Building a superpotential for a string-breaking potential for strangeonium, one function at a time

In the continuum in three dimensions, H = −2∇² + V(r), in GeV and GeV⁻¹, for two quarks of mass 0.5, with V(r) = −0.5/r + (1 − e^(−0.2r)). Bound the lowest level E with ℓ = 0 and with ℓ = 1 by factorizing H. Errors are relative to the binding energy below V(∞) = 1.

Bounds are rounded outwards (lower ones down, upper ones up). Errors come from the printed numbers, unless stated otherwise.

For ℓ = 0 and any φ(r), let A = d/dr − 1/r + φ. On reduced radial functions H = 2A†A + L, where L = V + 2(φ′ + 2φ/r − φ²), so E ≥ inf L (Barta), as A†A ≥ 0. If the solution of Au = 0 has a finite norm and energy, it gives the upper bound ⟨L⟩. Maximizing inf L is a convex problem. Of 27 candidate terms, each step adds the one that does best and can be rounded and proved in interval arithmetic, with near ties going to the shorter formula. A few of the others, picked by rank, are compared with it, using unrounded and uncertified optima. The tables give each step's bounds, L at a few radii, and the time to round and prove the lower bound. Errors are measured from the middle of the node count's interval.

1. Alone, a constant leaves an error of 21%. Using 1/(10 + r) instead would make it 1.6 times as large, and using e^(−0.1r) instead would make it 1.8 times as large. With φ = 0.35, L = 0.9/r + 0.755 − e^(−0.2r) ≥ 0.505, tightest at r ≈ 2.8. Here u = r exp(−0.35r).
2. Adding r e^(−0.1r) removes 96% of the error. That gain would be 93% as large with r/(100 + r²), 71% with e^(−0.5r) and under 1% with 1/r. With φ = 0.15 + 0.0792r e^(−0.1r), L = 0.1/r + 0.955 + 0.4752e^(−0.1r) − 0.06336r e^(−0.1r) − e^(−0.2r) − 0.01254528r²e^(−0.2r) ≥ 0.5861, tightest at r ≈ 1.8 and 6.4. Here u = r exp(−0.15r + 7.92e^(−0.1r) + 0.792r e^(−0.1r)).
3. Adding r/√(4 + r²) removes 66% of the error. That gain would be 99% as large with 1/(2 + r), 93% with r/(4 + r²) and under 1% with 1/r. With φ = 0.13 + 0.073r e^(−0.1r) + 0.038r/√(4 + r²), L = 0.02/r + 0.9662 + 0.438e^(−0.1r) − 0.05256r e^(−0.1r) − e^(−0.2r) − 0.010658r²e^(−0.2r) + 0.228/√(4 + r²) − 0.01976r/√(4 + r²) − 0.011096r²e^(−0.1r)/√(4 + r²) − 0.002888r²/(4 + r²) − 0.076r²/(4 + r²)^(3/2) ≥ 0.5886, tightest at r ≈ 2.4 and 4.7.
4. Adding r e^(−0.01r²) removes 79% of the error. That gain would be 90% as large with 1/(5 + r). With φ = 0.13 + 0.1r e^(−0.1r) + 0.0195r/√(4 + r²) − 0.01594r e^(−0.01r²), φ′ = 0.01(10 − r)e^(−0.1r) + 0.078/(4 + r²)^(3/2) + 0.0003188(r² − 50)e^(−0.01r²) and L ≥ 0.58962, tightest at r ≈ 4.2.
5. Adding e^(−r) removes 73% of the error. That gain would be 98% as large with r/√(1 + r²). With φ = 0.1423 + 0.1007r e^(−0.1r) + 0.00232r/√(4 + r²) − 0.015539r e^(−0.01r²) − 0.0173e^(−r), φ′ = 0.01007(10 − r)e^(−0.1r) + 0.00928/(4 + r²)^(3/2) + 0.00031078(r² − 50)e^(−0.01r²) + 0.0173e^(−r) and L ≥ 0.589815, tightest at r ≈ 1.5, 4.3 and 9.1.

A validated node count gives 0.58988678 < E < 0.58988679.
step | lower | error | upper | error | L(0.6) | L(2) | L(3.7) | L(6) | L(10) | time
1 | 0.505 | 21% | 0.5995 | 2.3% | 1.368 | 0.535 | 0.521 | 0.604 | 0.710 | 5 ms
2 | 0.5861 | 0.92% | 0.589941 | 0.013% | 0.6425 | 0.5864 | 0.5893 | 0.5866 | 0.6016 | 20 ms
3 | 0.5886 | 0.31% | 0.589960 | 0.018% | 0.5905 | 0.5888 | 0.5888 | 0.5893 | 0.6094 | 40 ms
4 | 0.58962 | 0.065% | 0.5898880 | 0.00030% | 0.59292 | 0.58985 | 0.58965 | 0.58987 | 0.58969 | 60 ms
5 | 0.589815 | 0.018% | 0.5898881 | 0.00032% | 0.589964 | 0.589840 | 0.589830 | 0.589928 | 0.589983 | 0.2 s

Refitting without one term multiplies the final unrounded error by 33 (a constant), 61 (r e^(−0.1r)), 1.3 (r/√(4 + r²)), 16 (r e^(−0.01r²)) and 3.5 (e^(−r)). At step 4 the dual optimum (uncertified), the lowest-energy distribution that these terms can't rule out, puts probabilities 0.214, 0.734 and 0.052 at r ≈ 1.26, 4.31 and 9.57. Its ⟨r⟩ ≈ 3.93 and ⟨V⟩ ≈ 0.343 compare with the true 4.00 and 0.344.

For ℓ = 1, L = V + 2(φ′ + 4φ/r − φ²).

1. Alone, a constant leaves an error of 28%. Using 1/(20 + r) instead would make it 1.5 times as large, and using e^(−0.05r) instead would make it 1.7 times as large. With φ = 0.29, L = 1.82/r + 0.8318 − e^(−0.2r) ≥ 0.827, tightest at r ≈ 4.9. Here u = r² exp(−0.29r).
2. Adding r e^(−0.1r) removes 92% of the error. That gain would be 98% as large with r/(100 + r²). With φ = 0.09 + 0.064r e^(−0.1r), L = 0.22/r + 0.9838 + 0.64e^(−0.1r) − 0.03584r e^(−0.1r) − e^(−0.2r) − 0.008192r²e^(−0.2r) ≥ 0.8622, tightest at r ≈ 2.9 and 8.5. Here u = r² exp(−0.09r + 6.4e^(−0.1r) + 0.64r e^(−0.1r)).
3. Adding r/√(25 + r²) removes 72% of the error. That gain would be 86% as large with 1/(5 + r). With φ = 0.088 + 0.025r e^(−0.1r) + 0.1723r/√(25 + r²), L = 0.204/r + 0.984512 + 0.25e^(−0.1r) − 0.0138r e^(−0.1r) − e^(−0.2r) − 0.00125r²e^(−0.2r) + 1.723/√(25 + r²) − 0.0606496r/√(25 + r²) − 0.01723r²e^(−0.1r)/√(25 + r²) − 0.05937458r²/(25 + r²) − 0.3446r²/(25 + r²)^(3/2) ≥ 0.8644, tightest at r ≈ 2.3, 7.8 and ∞.

A validated node count gives 0.86525545 < E < 0.86525546.
step | lower | error | upper | error | L(2) | L(4.6) | L(7.4) | L(11) | L(20) | time
1 | 0.827 | 28% | 0.8684 | 2.3% | 1.071 | 0.829 | 0.850 | 0.886 | 0.904 | 5 ms
2 | 0.8622 | 2.3% | 0.86581 | 0.41% | 0.8668 | 0.8640 | 0.8626 | 0.8650 | 0.9061 | 10 ms
3 | 0.8644 | 0.63% | 0.8652620 | 0.0049% | 0.86486 | 0.86574 | 0.86443 | 0.86529 | 0.87160 | 70 ms

At step 2 the dual optimum (uncertified), the lowest-energy distribution that these terms can't rule out, puts probabilities 0.16 and 0.84 at r ≈ 3.24 and 8.06. Its ⟨r⟩ ≈ 7.29 and ⟨V⟩ ≈ 0.672 compare with the true 7.82 and 0.672.

These factorizations alone put the excitation energy between 0.27451 and 0.27545.